Local energies for the spin-1/2 XXZ model on a graph of six sites and six bonds

The bonds ⟨ij⟩ are 1–2, 2–3, 2–4, 3–5, 4–5, 4–6. H = Σ J [SᵢˣSⱼˣ + SᵢʸSⱼʸ + Δ SᵢᶻSⱼᶻ], in the sector whose total Sᶻ is N below its maximum. Enclose the lowest eigenvalue E₀ for
  (a) N = 2; J = 16 on 2–4, 4 on 3–5 and 8 elsewhere; Δ = −2
  (b) N = 2; J = 4; Δ = −1/2
  (c) N = 2; J = 4; Δ = 1

Bounds are rounded outwards (lower ones down, upper ones up). Percentages come from the rounded numbers as printed.

(a) Turn sites 1, 3 and 4 by π about z, which reverses the sign of the transverse terms (Marshall). No off-diagonal element is positive, so by Perron–Frobenius some ground state is nonnegative and has every symmetry. Up to the site permutation (1 6)(2 4)(3 5), the amplitudes (with their weights) are ψ₁ on ↓↓↑↑↑↑ (2), ψ₂ on ↓↑↓↑↑↑ (2), ψ₃ on ↓↑↑↓↑↑ (2), ψ₄ on ↓↑↑↑↓↑ (2), ψ₅ on ↓↑↑↑↑↓ (1), ψ₆ on ↑↓↓↑↑↑ (2), ψ₇ on ↑↓↑↓↑↑ (1), ψ₈ on ↑↓↑↑↓↑ (2), ψ₉ on ↑↑↓↑↓↑ (1). The weight w counts the configurations that share an amplitude. H is symmetric for the squared norm Σ wψ², and ⟨H⟩ = Σ wψ(Hψ)/Σ wψ². On the amplitudes, H acts as
  (Hψ)₁ = −2ψ₁ − 4ψ₂ − 8ψ₃
  (Hψ)₂ = −4ψ₁ − 6ψ₂ − 2ψ₄ − 4ψ₆
  (Hψ)₃ = −8ψ₁ + 14ψ₃ − 4ψ₄ − 4ψ₅ − 4ψ₇
  (Hψ)₄ = −2ψ₂ − 4ψ₃ − 6ψ₄ − 4ψ₈
  (Hψ)₅ = −8ψ₃ − 10ψ₅
  (Hψ)₆ = −4ψ₂ + 2ψ₆ − 10ψ₈
  (Hψ)₇ = −8ψ₃ + 6ψ₇ − 8ψ₈
  (Hψ)₈ = −4ψ₄ − 10ψ₆ − 4ψ₇ + 18ψ₈ − 4ψ₉
  (Hψ)₉ = −8ψ₈ − 10ψ₉
The row sums are −14, −16, −6, −16, −18, −12, −10, −4, −18, so E₀ ≥ −18 (Gershgorin).

For any positive ψ, the lowest level is a weighted average of the entry-by-entry ratios Hψ/ψ, as the overlap of ψ with that nonnegative ground state shows. So the least ratio is a lower bound (Barta), while ⟨H⟩ is an upper bound. ψ = (4, 5, 3, 4, 6, 4, 3, 3, 6) gives Hψ = (−52, −70, −42, −58, −84, −42, −30, −38, −84), with ratios of about −13, −14, −14, −14.5, −14, −10.5, −10, −12.67, −14. The least gives E₀ ≥ −29/2 = −14.5, and ⟨H⟩ = (−416 − 700 − 252 − 464 − 504 − 336 − 90 − 228 − 504)/(32 + 50 + 18 + 32 + 36 + 32 + 9 + 18 + 36) = −3494/263 ≤ −13.2851.

ψ = (11, 14, 9, 13, 20, 9, 7, 8, 18) gives Hψ = (−150, −190, −122, −174, −272, −118, −94, −98, −244), with ratios of about −13.64, −13.57, −13.56, −13.38, −13.6, −13.11, −13.43, −12.25, −13.56. The least gives E₀ ≥ −150/11 ≥ −13.6364, and ⟨H⟩ = (−3300 − 5320 − 2196 − 4524 − 5440 − 2124 − 658 − 1568 − 4392)/(242 + 392 + 162 + 338 + 400 + 162 + 49 + 128 + 324) ≤ −13.4374.

Hence −13.6364 ≤ E₀ ≤ −13.4374, a gap of 5.8% of the trial energy's depth below the best unsymmetrized configuration (at −10). Numerically (uncertified) E₀ ≈ −13.4481, so the lower bound has 95% of the slack.

(b) Now
  (Hψ)₁ = −ψ₁ − 2ψ₂ − 2ψ₃
  (Hψ)₂ = −2ψ₁ − 2ψ₄ − 2ψ₆
  (Hψ)₃ = −2ψ₁ + ψ₃ − 2ψ₄ − 2ψ₅ − 2ψ₇
  (Hψ)₄ = −2ψ₂ − 2ψ₃ − 2ψ₈
  (Hψ)₅ = −4ψ₃ − ψ₅
  (Hψ)₆ = −2ψ₂ − 4ψ₈
  (Hψ)₇ = −4ψ₃ + ψ₇ − 4ψ₈
  (Hψ)₈ = −2ψ₄ − 4ψ₆ − 2ψ₇ + 2ψ₈ − 2ψ₉
  (Hψ)₉ = −4ψ₈ − ψ₉
The row sums are −5, −6, −7, −6, −5, −6, −7, −8, −5, so E₀ ≥ −8.

ψ = (4, 5, 5, 5, 4, 5, 6, 6, 5) gives Hψ = (−24, −28, −33, −32, −24, −34, −38, −40, −29), with ratios of about −6, −5.6, −6.6, −6.4, −6, −6.8, −6.33, −6.67, −5.8. The least gives E₀ ≥ −34/5 = −6.8, and ⟨H⟩ = (−192 − 280 − 330 − 320 − 96 − 340 − 228 − 480 − 145)/(32 + 50 + 50 + 50 + 16 + 50 + 36 + 72 + 25) = −2411/381 ≤ −6.3280.

ψ = (11, 13, 16, 15, 12, 16, 19, 19, 14) gives Hψ = (−69, −84, −98, −96, −76, −102, −121, −122, −90), with ratios of about −6.27, −6.46, −6.125, −6.4, −6.33, −6.375, −6.37, −6.42, −6.43. The least gives E₀ ≥ −84/13 ≥ −6.4616, and ⟨H⟩ = (−1518 − 2184 − 3136 − 2880 − 912 − 3264 − 2299 − 4636 − 1260)/(242 + 338 + 512 + 450 + 144 + 512 + 361 + 722 + 196) = −7363/1159 ≤ −6.3528.

Hence −6.4616 ≤ E₀ ≤ −6.3528, a gap of 2.0% of the trial energy's depth below the best unsymmetrized configuration (at −1). Numerically E₀ ≈ −6.3556, so the lower bound has 97% of the slack.

(c) Now
  (Hψ)₁ = 2ψ₁ − 2ψ₂ − 2ψ₃
  (Hψ)₂ = −2ψ₁ − 2ψ₄ − 2ψ₆
  (Hψ)₃ = −2ψ₁ − 2ψ₃ − 2ψ₄ − 2ψ₅ − 2ψ₇
  (Hψ)₄ = −2ψ₂ − 2ψ₃ − 2ψ₈
  (Hψ)₅ = −4ψ₃ + 2ψ₅
  (Hψ)₆ = −2ψ₂ − 4ψ₈
  (Hψ)₇ = −4ψ₃ − 2ψ₇ − 4ψ₈
  (Hψ)₈ = −2ψ₄ − 4ψ₆ − 2ψ₇ − 4ψ₈ − 2ψ₉
  (Hψ)₉ = −4ψ₈ + 2ψ₉
The row sums are −2, −6, −10, −6, −2, −6, −10, −14, −2, so E₀ ≥ −14.

ψ = (1, 2, 3, 3, 2, 3, 5, 6, 3) gives Hψ = (−8, −14, −28, −22, −8, −28, −46, −58, −18), with ratios of about −8, −7, −9.33, −7.33, −4, −9.33, −9.2, −9.67, −6. The least gives E₀ ≥ −29/3 ≥ −9.6667, and ⟨H⟩ = (−16 − 56 − 168 − 132 − 16 − 168 − 230 − 696 − 54)/(2 + 8 + 18 + 18 + 4 + 18 + 25 + 72 + 9) = −256/29 ≤ −8.8275.

ψ = (2, 4, 7, 6, 3, 8, 13, 16, 6) gives Hψ = (−18, −32, −62, −54, −22, −72, −118, −146, −52), with ratios of about −9, −8, −8.86, −9, −7.33, −9, −9.08, −9.125, −8.67. The least gives E₀ ≥ −73/8 = −9.125, and ⟨H⟩ = (−72 − 256 − 868 − 648 − 66 − 1152 − 1534 − 4672 − 312)/(8 + 32 + 98 + 72 + 9 + 128 + 169 + 512 + 36) = −2395/266 ≤ −9.0037.

Hence −9.125 ≤ E₀ ≤ −9.0037, a gap of 2.4% of the trial energy's depth below the best unsymmetrized configuration (at −4). Numerically E₀ ≈ −9.0126, so the lower bound has 93% of the slack.